Raising a lower bound with T1 and T2 operators, a few at a time: 4 electrons in 4 orbitals of the cyanomethyl anion with its C2–C3 bond stretched to 2.45 Å

The cyanomethyl anion (C₂H₂N⁻, SMILES N#C[CH2-], with its heavy atoms numbered from the left), with its C2–C3 bond stretched from 1.35 to 2.45 Å. Bond lengths in Å: N–C2 1.18. We keep 4 electrons in 4 localized RHF/cc-pVDZ orbitals, and freeze the other 18. Filled in the mean field: 1 = sp(C2), 2 = π(N–C2). Empty: 3 = π*(N–C2), 4 = p(C3).

Let a_p and b_p remove an up and a down electron from orbital p, and E_pq = a_p†a_q + b_p†b_q. Then H = Σ h_pq E_pq + ½ Σ (pq|rs) (E_pq E_rs − δ_qr E_ps) is defined by these rounded integrals, with h_pq = h_qp and (pq|rs) = (qp|rs) = (rs|pq). Any others are set to zero. That can drop small repulsion integrals, apart from their mean field, which we add to h. With that and the rounding, this H is only a model of the active space. Energies are in millihartree.
h11 = −1534, h22 = −1420, h33 = −1130, h44 = −674, h12 = 2, h14 = −225, h23 = 129, h24 = −2, h34 = 3
(11|11) = 572, (11|22) = 360, (11|33) = 438, (11|44) = 347, (22|22) = 524, (22|33) = 511, (22|44) = 206, (33|33) = 548, (33|44) = 240, (44|44) = 579
(12|12) = 22, (13|13) = 54, (14|14) = 67, (23|23) = 143, (24|24) = 3, (34|34) = 8
(11|13) = 2, (11|14) = 97, (11|23) = −108, (22|13) = −2, (22|14) = 68, (22|23) = 53, (22|24) = 2, (33|12) = 3, (33|13) = −5, (33|14) = 89, (33|23) = 4, (33|24) = 2, (44|12) = 2, (44|13) = −2, (44|14) = −68, (44|23) = −45, (44|34) = −2
(12|13) = −33, (12|23) = −3, (12|24) = 7, (12|34) = −12, (13|23) = 3, (13|24) = −11, (13|34) = 19, (14|23) = −28, (23|34) = 2, (24|34) = −4

E₀ is the lowest energy of this finite-basis H for N↑ = 2 up and N↓ = 2 down electrons. Write u_p = a_p†a_p and d_p = b_p†b_p for the occupations. ⟨H⟩ is linear in the moments, the expectation values of normal-ordered products, which make up the reduced density matrices (RDMs). As H is real, we can take the state to be real, so that a product and its adjoint have the same moment. We also average every state over exchanging up and down, so that ⟨d1⟩ = ⟨u1⟩ and so on. Minimizing ⟨H⟩ over all values of the moments that meet a chosen set of necessary conditions is a semidefinite program, and gives a lower bound (the variational 2-RDM method, or bootstrap).

The N-representability conditions that we impose are:
- Sum rules: ⟨(N↑ − 2)X⟩ = ⟨(N↓ − 2)X⟩ = 0, where X is 1, a_p†a_q or b_p†b_q.
- The square O†O has ⟨O†O⟩ ≥ 0 for every real combination O of the operators in a chosen basis, so that their moment matrix ⟨A†B⟩ is positive semidefinite. It has a block for each way of changing N↑ and N↓, up to exchanging them: a†a (with b†b and 1), a†b, aa, ba, a†a†, a†b†, a and a†. Complete blocks give the P (pair), Q (hole pair) and G (particle–hole) conditions.

For a cubic operator O, the three-body terms cancel in the anticommutator {O†, O} = O†O + OO†, which we take as its square. So ⟨{O†, O}⟩ ≥ 0 is one more condition on the same moments (Erdahl). Cubic operators in the basis get blocks of their own, with entries ⟨{A†, B}⟩. The blocks are a†aa (with b†ba) and b†aa, which if complete give the T2 condition, and aaa and baa, which give T1. As in the T2′ condition, block a†aa can also take linear operators L′ and L″, through ⟨(O + L′)†(O + L′) + (O + L″)(O + L″)†⟩ ≥ 0.

This H is small enough to diagonalize, so we do that first. To make a trial state, we take the main kets of the exact lowest state, and optimize and round their amplitudes. This trial state, which we don't normalize, gives an upper bound. In its kets, pq creates the singlet pair a_p†b_q† + a_q†b_p†, and pp creates a_p†b_p†.
ψ = 500|11 22⟩ − 81|11 33⟩ − 34|22 44⟩ − 21|22 33⟩ − 19|14 22⟩ − 13|12 34⟩ − 7|11 23⟩ + 7|33 44⟩ + 5|14 23⟩ + 5|14 33⟩ + 4|23 44⟩ + 2|12 33⟩
Its energy is U ≈ −3449.112, and its correlation energy, counted from its first ket, is 33. The orbitals hold 1.98, 1.94, 0.06 and 0.02 electrons. By the gap we mean U minus the lower bound, and by a gain or loss a rise or fall of the lower bound. We also use E₀ to judge our progress and decide when to stop.

We start with every linear and quadratic operator in the basis. The bound is then −3451.107.

At each step we look for single operators or small groups that would rule out the current minimizer, and shortlist them, mainly by cheap estimates that use ψ. We try each candidate by solving again, and keep the one that raises the bound most per operator. Those that we show or work through are picked afterwards: the winner, and a sample that favours large gains and violations. Choices are made before rounding, and ties or very near ties are broken arbitrarily. Gains, losses and computed bounds follow from the rounded gaps, so a very small gain or loss shows as zero. Moments, matrix entries, weights and other diagnostics are each rounded from unrounded values, so they can disagree in the last digits, or show as zero when small. Numbers are computed in floating point unless they are called proved. Proved bounds are rounded outwards, and the windows between them come from the printed numbers, as do percentages. By the minimizer we mean the optimal moments, taken near their analytic centre if they aren't unique.

The dual solution is a certificate: it writes ⟨H⟩ as the bound plus nonnegative terms, such as weighted squares. A term's slack is its value in ψ, so the slacks add up to the gap and show where the bound, or ψ, falls short. In a tight certificate, an operator's square can therefore have a large weight only if the operator nearly annihilates ψ. A certificate's split into squares isn't unique, so squares that we quote in different places can come from different splits. If a square averages to −v at the minimizer, forcing it up to zero should raise the bound by about kv²/2, where k is its stiffness. A new operator often gains more than that, since it allows other squares too. One extra solve gives the stiffness of every square: 1/k = gᵀ(∇²Φ)⁻¹g, where g is the gradient of that average with respect to the independent moments, and Φ = −μ Σ log det is the interior-point solver's barrier, summed over the blocks and scalar inequalities, at the central path's point with μ = gap/200.

Step 1. The gap is 1.995. We try 22 candidates, and show 6.
Terms with most slack, taking at most one from each block: the square of a2†a3 + b2†b3 + 0.56 u2 − 0.89 + … with weight 124 has 0.43; the square of b4a4 − 0.26 b4a1 − 0.26 b1a4 + 0.15 b3a3 + … with weight 485 has 0.20.
The off-diagonal moments that lower the minimizer's energy most, relative to ψ, are ⟨d1a1†a4⟩ = −0.042 (−0.039 in ψ; coefficient 388 in ⟨H⟩, counting every term with this moment), ⟨a1†b1†b4a4⟩ = −0.077 (−0.068 in ψ; coefficient 134 in ⟨H⟩) and ⟨a1†b1†b3a3⟩ = −0.051 (−0.040 in ψ; coefficient 108 in ⟨H⟩).
add | lowest eigenvector of the enlarged matrix | eigenvalue −v | eigenvector's square in ψ | k | kv²/2 | gain
b1†a3a2, b2†a4a3, b3†a2a1, b3†a4a2, b4†a3a2 | 0.8 b4†a3a2 + 0.5 b3†a4a2 − 0.4 b1†a3a2 − 0.09 b2†a4a3 + … | −0.0032 | 0.00023 | 130000 | 0.67 | 0.952
b1†a3a2, b3†a2a1 | b1†a3a2 + 0.05 b3†a2a1 | −0.0013 | 0.00011 | 210000 | 0.18 | 0.251
b1†a4a2, b2†a4a1, b4†a2a1 | b2†a4a1 + 0.3 b1†a4a2 + 0.04 b4†a2a1 | −0.0028 | 0.00047 | 83000 | 0.33 | 0.559
b2a2a1, b3a3a1, b4a4a1 | 0.9 b4a4a1 − 0.5 b3a3a1 − 0.1 b2a2a1 | −0.0025 | 0.00059 | 140000 | 0.44 | 0.514
b3a2a1 | b3a2a1 | −0.00015 | 0.00044 | 300000 | 0.003 | 0.005
b1a3a1, b2a3a2, b3a3a2, b1a4a2, b4a4a3 | 0.9 b2a3a2 + 0.3 b3a3a2 − 0.3 b1a4a2 − 0.2 b1a3a1 + … | −0.0032 | 0.00045 | 110000 | 0.56 | 0.919
We keep b1†a3a2, b2†a4a3, b3†a2a1, b3†a4a2 and b4†a3a2. To see why b3†a4a2 and b2†a4a3 go together, note that (b3†a4a2)†|11 33⟩ = −(b2†a4a3)†|11 22⟩. These kets have amplitudes −81 and 500 in ψ, so they cancel in the adjoint of b3†a4a2 − 0.16 b2†a4a3. Its square averages to 0.0055 in ψ, against 0.031 for b3†a4a2 alone. The new certificate has b2†a4a3 in the square of b4†a3a2 + 0.6 b3†a4a2 − 0.59 b1†a3a2 − 0.1 b2†a4a3 + …, with weight 340.

Step 2. The gap is 1.043. We try 26 candidates, and show 10.
(a) The minimizer has ⟨u3d3⟩ = 0.0291 (0.0273 in ψ) and ⟨a1†b4†b3a2⟩ = 0.0020 (0.0015 in ψ; coefficient −48 in ⟨H⟩). For A = b3†a3a1, B = b4†a3a2 and C = b2†a4a3,
⟨{A†, A}⟩ = ⟨u3⟩ + ⟨u1u3⟩ − ⟨u1d3⟩ − ⟨u3d3⟩ = 0.0026
⟨{A†, B}⟩ = −⟨a1†b4†b3a2⟩ = −0.0020, ⟨{B†, B}⟩ = ⟨u4⟩ + ⟨u2u3⟩ − ⟨u2d4⟩ − ⟨u3d4⟩ = 0.0016
⟨{A†, C}⟩ = ⟨a1†b2†b3a4⟩ = 0.038, ⟨{B†, C}⟩ = ⟨a2†b2†b4a4⟩ = 0.002, ⟨{C†, C}⟩ = ⟨u2⟩ − ⟨u2d3⟩ − ⟨u2d4⟩ + ⟨u3u4⟩ = 0.96
So O = A + 0.9B − 0.04C has ⟨{O†, O}⟩ = −0.0014, against 0.00032 in ψ.
Adding b3†a3a1 would give the enlarged matrix the lowest eigenvalue −0.0012, whose eigenvector's square has stiffness 190000, which suggests a gain of 0.14. It gains 0.140.
(b) The minimizer has ⟨u3d3⟩ = 0.0291 (0.0273 in ψ) and ⟨d3a1†a4⟩ = −0.0036 (−0.0018 in ψ; coefficient 356 in ⟨H⟩). For A = b3†a4a3, B = b1†a4a1 and C = b3†a3a1,
⟨{A†, A}⟩ = ⟨u3⟩ + ⟨u3u4⟩ − ⟨u3d3⟩ − ⟨u3d4⟩ = −0.0001
⟨{A†, B}⟩ = −⟨a1†b3†b1a3⟩ = 0.0012, ⟨{B†, B}⟩ = ⟨u1⟩ + ⟨u1u4⟩ − ⟨u1d1⟩ − ⟨u1d4⟩ = 0.0006
⟨{A†, C}⟩ = −⟨u3a1†a4⟩ + ⟨d3a1†a4⟩ = −0.0010, ⟨{B†, C}⟩ = −⟨a1†b3†b4a3⟩ = 0.0010, ⟨{C†, C}⟩ = ⟨u3⟩ + ⟨u1u3⟩ − ⟨u1d3⟩ − ⟨u3d3⟩ = 0.003
So O = A − 0.8B + 0.4C has ⟨{O†, O}⟩ = −0.0026, against 0.00013 in ψ.
Adding b1†a4a1, b3†a3a1 and b3†a4a3 would give eigenvalue −0.0019 and stiffness 220000, so we expect 0.40. They gain 0.531, and separately they gain 0.075, 0.140 and 0.144.
(c) The minimizer has ⟨u3d3⟩ = 0.0291 (0.0273 in ψ) and ⟨u3d4⟩ = 0.0032 (0.0022 in ψ). For A = b3†a4a3 and B = b1†a3a2,
⟨{A†, A}⟩ = ⟨u3⟩ + ⟨u3u4⟩ − ⟨u3d3⟩ − ⟨u3d4⟩ = −0.0001
⟨{A†, B}⟩ = ⟨a1†b4†b2a3⟩ = 0.0011, ⟨{B†, B}⟩ = ⟨u1⟩ − ⟨u1d2⟩ − ⟨u1d3⟩ + ⟨u2u3⟩ = 0.0019
So O = A − 0.5B has ⟨{O†, O}⟩ = −0.00073, against 0.00046 in ψ.
Adding b3†a4a3 would give eigenvalue −0.00093 and stiffness 350000, so we expect 0.15. It gains 0.144.
Gains from other candidates: b1†a4a1 → 0.075; b1†a4a1, b2†a2a1 and b3†a3a1 → 0.502; b2†a4a2 → 0.013; b4†a4a1 → 0.057; b4†a4a2 → 0.009; b3a2a1 and b4a3a2 → 0.128; b3a4a1, b1a4a2 and b1a4a3 → 0.270.
We keep b1†a4a1, b3†a3a1 and b3†a4a3.

Step 3. The gap is 0.512. We try 23 candidates, and show 8.
Slack in each block or other part of the certificate, leaving out any that rounds to zero: a†a 0.32, a†b 0.02, ba 0.04, a†b† 0.09, b†aa 0.04.
Terms with most slack: the square of a2†a3 + b2†b3 − 0.27 a1†a4 − 0.27 b1†b4 + … with weight 148 has 0.17; the square of a1†b2† + a2†b1† − 0.34 a1†b3† − 0.34 a3†b1† + … with weight 69 has 0.06.
(a) The minimizer has ⟨a2†a3⟩ = −0.0138 (−0.0129 in ψ; coefficient 516 in ⟨H⟩) and ⟨a1†b3†b4a2⟩ = 0.00606 (0.00575 in ψ; coefficient −48 in ⟨H⟩). For A = b1†a4a1, B = b2†a3a1, C = b3†a3a1 and D = b3†a2a1,
⟨{A†, A}⟩ = ⟨u1⟩ + ⟨u1u4⟩ − ⟨u1d1⟩ − ⟨u1d4⟩ = 0.00096
⟨{A†, B}⟩ = −⟨a1†b3†b4a2⟩ = −0.00606, ⟨{B†, B}⟩ = ⟨u2⟩ + ⟨u1u3⟩ − ⟨u1d2⟩ − ⟨u2d3⟩ = 0.0315
⟨{A†, C}⟩ = −⟨a1†b3†b4a3⟩ = 0.00040, ⟨{B†, C}⟩ = ⟨a2†a3⟩ − ⟨d1a2†a3⟩ − ⟨d3a2†a3⟩ = −0.0051, ⟨{C†, C}⟩ = ⟨u3⟩ + ⟨u1u3⟩ − ⟨u1d3⟩ − ⟨u3d3⟩ = 0.0028
⟨{A†, D}⟩ = −⟨a1†b2†b4a3⟩ = −0.0255, ⟨{B†, D}⟩ = −⟨a2†b2†b3a3⟩ = 0.159, ⟨{C†, D}⟩ = ⟨u1a2†a3⟩ − ⟨d3a2†a3⟩ = −0.015, ⟨{D†, D}⟩ = ⟨u3⟩ + ⟨u1u2⟩ − ⟨u1d3⟩ − ⟨u2d3⟩ = 0.96
So O = A + 0.5B + 0.4C − 0.05D has ⟨{O†, O}⟩ = −0.00090, against 0.00017 in ψ.
Adding b2†a3a1 would give eigenvalue −0.0010 and stiffness 270000, so we expect 0.14. It gains 0.106.
(b) The minimizer has ⟨u4d4⟩ = 0.0056 (0.0048 in ψ). For A = b4†a4a1, B = b4†a3a2 and C = b3†a4a2,
⟨{A†, A}⟩ = ⟨u4⟩ + ⟨u1u4⟩ − ⟨u1d4⟩ − ⟨u4d4⟩ = 0.00107
⟨{A†, B}⟩ = ⟨a1†a4†a3a2⟩ = 0.00110, ⟨{B†, B}⟩ = ⟨u4⟩ + ⟨u2u3⟩ − ⟨u2d4⟩ − ⟨u3d4⟩ = 0.0017
⟨{A†, C}⟩ = −⟨a1†b3†b4a2⟩ = −0.00606, ⟨{B†, C}⟩ = −⟨a3†b3†b4a4⟩ = −0.0024, ⟨{C†, C}⟩ = ⟨u3⟩ + ⟨u2u4⟩ − ⟨u2d3⟩ − ⟨u3d4⟩ = 0.0317
So O = A − 0.4B + 0.2C has ⟨{O†, O}⟩ = −0.00031, against 0.00012 in ψ.
Adding b4†a4a1 would give eigenvalue −0.00074 and stiffness 260000, so we expect 0.071. It gains 0.071.
Gains from other candidates: b1†a4a2 → 0.007; b2†a2a1 → 0.102; b2†a3a2 → 0.004; b3†a3a2 → 0.008; b4†a4a2 → 0.009; b3a4a1 and b4a4a2 → 0.020.
We keep b2†a3a1, which takes two electrons from sp(C2) and π*(N–C2) and puts one into π(N–C2). Note that b2†a3a1|11 33⟩ = −b3†a2a1|11 22⟩. These kets have amplitudes −81 and 500 in ψ, so they cancel in b2†a3a1 − 0.16 b3†a2a1. Its square averages to 0.0054 in ψ, against 0.031 for b2†a3a1 alone. The new certificate has b2†a3a1 in the square of b1†a4a1 + 0.78 b3†a4a3 + 0.63 b2†a3a1 − 0.33 b1†a3a2 − 0.07 b3†a2a1 + …, with weight 88, and its cross terms with b2†a3a1 supply 37 of the coefficient 44 of ⟨a1†b1†b2a2⟩ in ⟨H⟩.

Step 4. The gap is 0.406. We try 23 candidates, and show 7.
(a) The minimizer has ⟨d2a2†a3⟩ = −0.0171 (−0.0157 in ψ; coefficient 212 in ⟨H⟩). For A = b2†a2a1, B = b3†a4a3, C = b2†a3a1 and D = b3†a2a1,
⟨{A†, A}⟩ = ⟨u2⟩ + ⟨u1u2⟩ − ⟨u1d2⟩ − ⟨u2d2⟩ = 0.00052
⟨{A†, B}⟩ = 0, ⟨{B†, B}⟩ = ⟨u3⟩ + ⟨u3u4⟩ − ⟨u3d3⟩ − ⟨u3d4⟩ = 0.0006
⟨{A†, C}⟩ = ⟨u1a2†a3⟩ − ⟨d2a2†a3⟩ = 0.00413, ⟨{B†, C}⟩ = ⟨a1†b3†b2a4⟩ = −0.0020, ⟨{C†, C}⟩ = ⟨u2⟩ + ⟨u1u3⟩ − ⟨u1d2⟩ − ⟨u2d3⟩ = 0.0321
⟨{A†, D}⟩ = ⟨a2†a3⟩ − ⟨d1a2†a3⟩ − ⟨d2a2†a3⟩ = 0.0149, ⟨{B†, D}⟩ = ⟨a1†a2†a4a3⟩ = −0.010, ⟨{C†, D}⟩ = −⟨a2†b2†b3a3⟩ = 0.159, ⟨{D†, D}⟩ = ⟨u3⟩ + ⟨u1u2⟩ − ⟨u1d3⟩ − ⟨u2d3⟩ = 0.96
So O = A − 0.4B − 0.3C + 0.03D has ⟨{O†, O}⟩ = −0.00032, against 0.00013 in ψ.
Adding b2†a2a1 would give eigenvalue −0.00057 and stiffness 640000, so we expect 0.10. It gains 0.126.
(b) The minimizer has ⟨u4⟩ = 0.0089 (0.0082 in ψ) and ⟨a2†a3⟩ = −0.0139 (−0.0129 in ψ; coefficient 516 in ⟨H⟩). For A = b2a4a1, B = b1a4a3 and C = b3a4a1,
⟨{A†, A}⟩ = 1 − ⟨u1⟩ − ⟨u2⟩ − ⟨u4⟩ + ⟨u1u4⟩ + ⟨u1d2⟩ + ⟨u2d4⟩ = 0.0012
⟨{A†, B}⟩ = ⟨a1†b2†b1a3⟩ = 0.00145, ⟨{B†, B}⟩ = 1 − ⟨u1⟩ − ⟨u3⟩ − ⟨u4⟩ + ⟨u1d3⟩ + ⟨u1d4⟩ + ⟨u3u4⟩ = 0.0017
⟨{A†, C}⟩ = −⟨a2†a3⟩ + ⟨d1a2†a3⟩ + ⟨d4a2†a3⟩ = 0.00067, ⟨{B†, C}⟩ = ⟨a1†b3†b1a3⟩ = −0.0007, ⟨{C†, C}⟩ = 1 − ⟨u1⟩ − ⟨u3⟩ − ⟨u4⟩ + ⟨u1u4⟩ + ⟨u1d3⟩ + ⟨u3d4⟩ = 0.0014
So O = A − 0.9B − 0.7C has ⟨{O†, O}⟩ = −0.0012, against 0.00052 in ψ.
Adding b2a4a1, b3a4a1 and b1a4a3 would give eigenvalue −0.00046 and stiffness 580000, so we expect 0.061. They gain 0.064, though none of them helps alone.
Gains from other candidates: b1†a3a1 → 0.006; b2†a4a1 → 0.006; b2†a4a2 → 0.081; b3†a4a1 → 0.006; b4†a3a1 → 0.020.
We keep b2†a2a1, which takes two electrons from sp(C2) and π(N–C2) and puts one into π(N–C2).

Step 5. The gap is 0.280. We try 23 candidates, and show 9.
Terms with most slack: the square of a1†a4 + b1†b4 − 0.8 a2†a3 − 0.8 b2†b3 + … with weight 105 has 0.06; the square of b4a4 + 0.59 b3a3 − 0.2 b4a1 − 0.2 b1a4 + … with weight 324 has 0.05; the square of a1†b2† + a2†b1† + 0.31 a2†b2† − 0.22 a1†b3† + … with weight 66 has 0.038.
add | eigenvector | −v | in ψ | k | kv²/2 | gain
b1†a2a1 | 0.9 b1†a4a1 − 0.3 b3†a3a1 + 0.3 b3†a4a2 + 0.2 b1†a2a1 + … | −0.000052 | 0.000051 | 760000 | 0.001 | 0.003
b1†a4a2 | 0.9 b1†a4a1 + 0.3 b2†a3a1 + 0.3 b1†a3a2 − 0.06 b1†a4a2 + … | −0.00011 | 0.000055 | 2500000 | 0.015 | 0.020
b2†a4a2 | 0.7 b2†a4a2 + 0.5 b2†a2a1 + 0.4 b1†a4a1 − 0.2 b2†a3a1 + … | −0.00019 | 0.000002 | 2000000 | 0.036 | 0.031
b3†a3a2 | 0.7 b4†a3a2 + 0.5 b3†a4a2 − 0.3 b3†a3a2 − 0.3 b3†a4a3 + … | −0.00017 | 0.000083 | 400000 | 0.006 | 0.019
b4†a2a1 | 0.6 b1†a4a1 − 0.6 b4†a3a2 + 0.4 b1†a3a2 + 0.005 b4†a2a1 + … | −0.000023 | 0.000039 | 7000000 | 0.002 | 0.003
b4†a2a1, b4†a4a2 | 0.6 b4†a3a2 + 0.5 b3†a4a2 + 0.4 b1†a4a1 − 0.4 b3†a4a3 + … | −0.00020 | 0.00011 | 420000 | 0.008 | 0.024
b4†a3a1 | 0.8 b4†a3a2 + 0.5 b3†a4a2 − 0.2 b3†a3a1 + 0.07 b4†a3a1 + … | −0.00014 | 0.000073 | 1500000 | 0.015 | 0.028
b4†a4a2 | 0.6 b1†a4a1 + 0.5 b4†a3a2 + 0.4 b3†a4a2 + 0.2 b4†a4a2 + … | −0.00013 | 0.000085 | 790000 | 0.007 | 0.017
b1a2a1, b2a3a2, b3a3a2 | b3a3a2 + 0.3 b2a3a2 − 0.04 b1a2a1 | −0.00010 | 0.00011 | 2700000 | 0.014 | 0.017
We keep b2†a4a2, which takes two electrons from π(N–C2) and p(C3) and puts one into π(N–C2).

Step 6. The gap is 0.249. We try 22 candidates, and show 8.
add | eigenvector | −v | in ψ | k | kv²/2 | gain
b1†a2a1 | 0.6 b1†a4a1 − 0.4 b2†a4a2 − 0.3 b3†a4a3 + 0.2 b1†a2a1 + … | −0.000071 | 0.000074 | 640000 | 0.002 | 0.005
b1†a3a1 | 0.6 b4†a3a2 − 0.4 b2†a3a1 − 0.4 b1†a4a1 + 0.2 b1†a3a1 + … | −0.00010 | 0.000066 | 1200000 | 0.006 | 0.013
b1†a4a2 | 0.6 b1†a4a1 − 0.5 b2†a4a2 + 0.5 b2†a3a1 − 0.07 b1†a4a2 + … | −0.00015 | 0.000077 | 1100000 | 0.012 | 0.021
b1†a4a2, b2†a3a2, b4†a4a2 | 0.6 b2†a3a2 − 0.5 b4†a3a2 − 0.4 b3†a4a2 + 0.3 b3†a4a3 + … | −0.00047 | 0.000067 | 74000 | 0.008 | 0.035
b1†a4a3 | 0.5 b4†a3a2 + 0.5 b3†a4a2 − 0.4 b3†a4a3 − 0.009 b1†a4a3 + … | −0.000075 | 0.000059 | 1500000 | 0.004 | 0.014
b2†a3a2 | 0.5 b4†a3a2 − 0.4 b2†a3a2 − 0.4 b2†a3a1 + 0.4 b2†a4a2 + … | −0.00028 | 0.00017 | 150000 | 0.006 | 0.016
b3†a3a2 | 0.5 b4†a3a2 − 0.5 b3†a4a3 − 0.4 b3†a3a2 + 0.4 b2†a4a2 + … | −0.00023 | 0.00014 | 180000 | 0.005 | 0.016
b4†a3a1 | 0.8 b4†a3a2 + 0.5 b3†a4a2 − 0.1 b3†a3a1 + 0.06 b4†a3a1 + … | −0.00011 | 0.000057 | 1800000 | 0.011 | 0.023
We keep b4†a3a1, which takes two electrons from sp(C2) and π*(N–C2) and puts one into p(C3).

Step 7. The gap is 0.226. We try 23 candidates, and show 7.
Slack by part: a†a 0.098, a†b 0.025, ba 0.042, a†b† 0.049, b†aa 0.012.
The minimizer has ⟨u3d3⟩ = 0.0278 (0.0273 in ψ) and ⟨d3a2†a4⟩ = −0.00023 (0.00004 in ψ; coefficient 8 in ⟨H⟩). For A = b3†a3a2, B = b3†a4a3, C = b1†a4a1 and D = b4†a3a1,
⟨{A†, A}⟩ = ⟨u3⟩ + ⟨u2u3⟩ − ⟨u2d3⟩ − ⟨u3d3⟩ = 0.00128
⟨{A†, B}⟩ = −⟨u3a2†a4⟩ + ⟨d3a2†a4⟩ = −0.000317, ⟨{B†, B}⟩ = ⟨u3⟩ + ⟨u3u4⟩ − ⟨u3d3⟩ − ⟨u3d4⟩ = 0.00056
⟨{A†, C}⟩ = 0, ⟨{B†, C}⟩ = −⟨a1†b3†b1a3⟩ = 0.00052, ⟨{C†, C}⟩ = ⟨u1⟩ + ⟨u1u4⟩ − ⟨u1d1⟩ − ⟨u1d4⟩ = 0.0013
⟨{A†, D}⟩ = −⟨a1†b3†b4a2⟩ = −0.00575, ⟨{B†, D}⟩ = ⟨a1†b3†b4a4⟩ = −0.00017, ⟨{C†, D}⟩ = −⟨a1†b3†b4a4⟩ = 0.00017, ⟨{D†, D}⟩ = ⟨u4⟩ + ⟨u1u3⟩ − ⟨u1d4⟩ − ⟨u3d4⟩ = 0.0308
So O = A + 0.8B − 0.3C + 0.2D has ⟨{O†, O}⟩ = −0.00014, against 0.00035 in ψ.
Adding b3†a3a2 would give eigenvalue −0.00023 and stiffness 74000, so we expect 0.002. It gains 0.004.
Gains from other candidates: b1†a4a2 → 0.009; b1†a4a3 → 0.003; b1†a4a3, b4†a4a2 and b4†a4a3 → 0.042; b1†a4a3 and b4†a4a3 → 0.012; b2†a3a2 → 0.011; b3†a4a1 → 0.006.
We keep b1†a4a3, b4†a4a2 and b4†a4a3. Note that (b4†a4a3)†|14 22⟩ = (b1†a4a3)†|11 22⟩. These kets have amplitudes −19 and 500 in ψ, so they cancel in the adjoint of b4†a4a3 + 0.038 b1†a4a3. Its square averages to 0.00026 in ψ, against 0.0017 for b4†a4a3 alone. The new certificate has b1†a4a3 in the square of b4†a4a3 + 0.37 b4†a4a2 − 0.15 b4†a3a1 + 0.04 b1†a4a3 + …, with weight 228.

Step 8. The gap is 0.184. We try 15 candidates, and show 5.
Terms with most slack: the square of a1†b2† + a2†b1† − 0.18 a1†b3† − 0.18 a3†b1† + … with weight 122 has 0.043; the square of a2†a3 + b2†b3 − 0.97 a1†a4 − 0.97 b1†b4 + … with weight 68 has 0.042; the square of b4a4 + 0.55 b3a3 − 0.12 b4a1 − 0.12 b1a4 + … with weight 318 has 0.027.
add | eigenvector | −v | in ψ | k | kv²/2 | gain
b1†a2a1 | 0.5 b4†a4a2 − 0.5 b1†a2a1 − 0.4 b1†a4a1 + 0.4 b4†a4a3 + … | −0.00021 | 0.000004 | 370000 | 0.008 | 0.019
b1†a4a2 | 0.6 b1†a4a1 − 0.5 b2†a4a2 + 0.4 b2†a3a1 − 0.06 b1†a4a2 + … | −0.000068 | 0.000025 | 2100000 | 0.005 | 0.009
b3†a3a2 | 0.7 b3†a3a2 − 0.5 b4†a4a3 + 0.4 b3†a4a3 + 0.2 b4†a3a1 + … | −0.00045 | 0.000021 | 180000 | 0.018 | 0.014
b4†a2a1 | 0.7 b4†a4a2 + 0.7 b4†a4a3 − 0.2 b4†a3a1 − 0.024 b4†a2a1 + … | −0.00018 | 0.000006 | 2100000 | 0.034 | 0.030
b4†a4a1 | 0.6 b4†a4a1 − 0.6 b4†a4a3 − 0.3 b4†a3a2 − 0.3 b3†a3a1 + … | −0.00025 | 0.000025 | 170000 | 0.005 | 0.005
We keep b4†a2a1, which takes two electrons from sp(C2) and π(N–C2) and puts one into p(C3).

Step 9. The gap is 0.154. We try 14 candidates, and show 7.
The minimizer has ⟨a2†b4†b3a4⟩ = −0.00089 (−0.00120 in ψ; coefficient −16 in ⟨H⟩) and ⟨u3d3⟩ = 0.0278 (0.0273 in ψ). For A = b3†a3a2, B = b4†a4a3, C = b4†a3a1 and D = b1†a4a3,
⟨{A†, A}⟩ = ⟨u3⟩ + ⟨u2u3⟩ − ⟨u2d3⟩ − ⟨u3d3⟩ = 0.00128
⟨{A†, B}⟩ = ⟨a2†b4†b3a4⟩ = −0.00089, ⟨{B†, B}⟩ = ⟨u4⟩ + ⟨u3u4⟩ − ⟨u3d4⟩ − ⟨u4d4⟩ = 0.00179
⟨{A†, C}⟩ = −⟨a1†b3†b4a2⟩ = −0.00578, ⟨{B†, C}⟩ = −⟨u3a1†a4⟩ + ⟨d4a1†a4⟩ = 0.0048, ⟨{C†, C}⟩ = ⟨u4⟩ + ⟨u1u3⟩ − ⟨u1d4⟩ − ⟨u3d4⟩ = 0.0307
⟨{A†, D}⟩ = ⟨a1†b2†b4a3⟩ = 0.0250, ⟨{B†, D}⟩ = ⟨a1†a4⟩ − ⟨d3a1†a4⟩ − ⟨d4a1†a4⟩ = −0.0366, ⟨{C†, D}⟩ = ⟨a1†b1†b4a4⟩ = −0.070, ⟨{D†, D}⟩ = ⟨u1⟩ − ⟨u1d3⟩ − ⟨u1d4⟩ + ⟨u3u4⟩ = 0.96
So O = A − 0.8B + 0.2C − 0.04D has ⟨{O†, O}⟩ = −0.00046, against 0.000065 in ψ.
Adding b3†a3a2 would give eigenvalue −0.00046 and stiffness 190000, so we expect 0.020. It gains 0.013.
Gains from other candidates: b1†a2a1 → 0.003; b1†a4a2 → 0.007; b2†a4a1 → 0.006; b2†a3a2 → 0.009; b3†a4a1 → 0.011; b4†a4a1 → 0.007.
We keep b3†a3a2, which takes two electrons from π(N–C2) and π*(N–C2) and puts one into π*(N–C2).

Step 10. The gap is 0.141. We try 16 candidates, and show 10.
(a) The minimizer has ⟨d2a2†a3⟩ = −0.0167 (−0.0157 in ψ; coefficient 212 in ⟨H⟩). For A = b3†a3a2, B = b2†a3a2 and C = b4†a4a2,
⟨{A†, A}⟩ = ⟨u3⟩ + ⟨u2u3⟩ − ⟨u2d3⟩ − ⟨u3d3⟩ = 0.00130
⟨{A†, B}⟩ = ⟨a2†a3⟩ − ⟨d2a2†a3⟩ − ⟨d3a2†a3⟩ = 0.000242, ⟨{B†, B}⟩ = ⟨u2⟩ + ⟨u2u3⟩ − ⟨u2d2⟩ − ⟨u2d3⟩ = 0.00132
⟨{A†, C}⟩ = −⟨a3†b4†b3a4⟩ = −0.001732, ⟨{B†, C}⟩ = −⟨a2†b4†b3a4⟩ = 0.00127, ⟨{C†, C}⟩ = ⟨u4⟩ + ⟨u2u4⟩ − ⟨u2d4⟩ − ⟨u4d4⟩ = 0.00403
So O = A − 0.8B + 0.7C has ⟨{O†, O}⟩ = −0.00011, against 0.00023 in ψ.
Adding b2†a3a2 would give eigenvalue −0.00015 and stiffness 530000, so we expect 0.006. It gains 0.010.
(b) The minimizer has ⟨a2†a3⟩ = −0.0138 (−0.0129 in ψ; coefficient 516 in ⟨H⟩) and ⟨u1d3⟩ = 0.0268 (0.0263 in ψ). For A = b3†a4a1, B = b2†a4a1, C = b1†a4a2 and D = b1†a4a3,
⟨{A†, A}⟩ = ⟨u3⟩ + ⟨u1u4⟩ − ⟨u1d3⟩ − ⟨u3d4⟩ = 0.00169
⟨{A†, B}⟩ = ⟨a2†a3⟩ − ⟨d1a2†a3⟩ − ⟨d4a2†a3⟩ = −0.00024, ⟨{B†, B}⟩ = ⟨u2⟩ + ⟨u1u4⟩ − ⟨u1d2⟩ − ⟨u2d4⟩ = 0.00167
⟨{A†, C}⟩ = −⟨a1†b1†b3a2⟩ = 0.00065, ⟨{B†, C}⟩ = −⟨a1†b1†b2a2⟩ = −0.00669, ⟨{C†, C}⟩ = ⟨u1⟩ − ⟨u1d2⟩ − ⟨u1d4⟩ + ⟨u2u4⟩ = 0.0307
⟨{A†, D}⟩ = −⟨a1†b1†b3a3⟩ = 0.0402, ⟨{B†, D}⟩ = −⟨a1†b1†b3a2⟩ = 0.0007, ⟨{C†, D}⟩ = −⟨d1a2†a3⟩ + ⟨u4a2†a3⟩ = 0.011, ⟨{D†, D}⟩ = ⟨u1⟩ − ⟨u1d3⟩ − ⟨u1d4⟩ + ⟨u3u4⟩ = 0.961
So O = A + 0.7B + 0.14C − 0.04D has ⟨{O†, O}⟩ = −0.00020, against 0.00016 in ψ.
Adding b1†a4a2, b2†a4a1 and b3†a4a1 would give eigenvalue −0.00029 and stiffness 720000, so we expect 0.030. They gain 0.051, and separately they gain 0.005, 0.003 and 0.013.
Gains from other candidates: b1†a2a1 and b1†a3a1 → 0.016; b1†a3a1 → 0.005; b1†a4a2 → 0.005; b1†a4a2 and b2†a3a2 → 0.034; b2†a4a1 → 0.003; b2†a4a1, b2†a3a2 and b3†a4a1 → 0.042; b3†a4a1 → 0.013; b1a3a1, b2a3a2 and b1a4a3 → 0.000.
We keep b1†a4a2, b2†a4a1 and b3†a4a1. The new certificate has b1†a4a2 in the square of b3†a4a1 + 0.79 b2†a4a1 − 0.54 b4†a4a3 + 0.26 b1†a4a2 + …, with weight 185, and its cross terms with b1†a4a2 supply −96 of the coefficient −132 of ⟨a1†b1†b3a2⟩ in ⟨H⟩.

With 20 operators added, the bound is −3449.202 and the gap is 0.090. We stop here, because little is left to gain in this way.

To judge what completing one block would gain, we can add up kv²/2 over the negative eigenvectors that it would have at the last minimizer:
block | lowest eigenvalue | Σ kv²/2 | gain
a†aa | −0.00047 | 0.077 | 0.078
b†aa | −0.000044 | 0.001 | 0.005
aaa | 0 | 0 | 0.000
baa | −0.000044 | 0.001 | 0.005
Completing every cubic block would leave a gap of 0.012.

Call an orbital full if it holds over 1.5 electrons in ψ, empty if under 0.5, and otherwise half-full. This is what the bound loses when a whole class of operators is taken out of the basis, leaving aside the constant and any linear operators:
takes electrons from | puts them into | operators | loss
empty, full | full | 6 | 0.453
empty, empty | full | 2 | 0.076
full, full | full | 1 | 0.009
full, full | empty | 2 | 0.029
empty, full | empty | 7 | 0.485
empty, empty | empty | 2 | 0.035

The sum-of-squares certificate for the conditions that we chose, rounded to rational numbers and verified in exact arithmetic, proves E₀ ≥ −3449.202. These are some of its main squares:
weight | operator | slack
509 | a2†b2† + 0.23 a1†b1† + 0.17 a3†b3† + 0.08 a1†b4† + … | 0.010
370 | b1†a4a1 + 0.26 b2†a4a2 + 0.2 b2†a3a1 − 0.13 b3†a3a1 + … | 0.001
297 | b2†a4a2 − 0.51 b2†a3a1 − 0.35 b1†a3a2 − 0.33 b3†a4a2 + … | 0.001
241 | b4†a4a3 − 0.26 b2†a4a1 + 0.16 b4†a4a2 − 0.15 b3†a4a1 + … | 0.002
224 | b3†a4a1 + 0.68 b2†a4a1 + 0.29 b4†a4a2 + 0.19 b1†a4a2 + … | 0.0005
180 | b4†a3a2 − 0.68 b1†a3a2 − 0.66 b2†a2a1 + 0.36 b3†a3a1 + … | 0.002
Since b4†a3a2 takes an electron from the nearly empty π*(N–C2), and its adjoint takes an electron from the nearly empty p(C3), both nearly annihilate ψ, and its square averages to only 0.0017 there.

With the trial state, we have proved −3449.202 ≤ E₀ ≤ −3449.112, a window of 0.090, or 0.27% of ψ's correlation energy. Our earlier diagonalization gave E₀ ≈ −3449.124, so the lower bound is off by 0.078 and the upper by 0.012.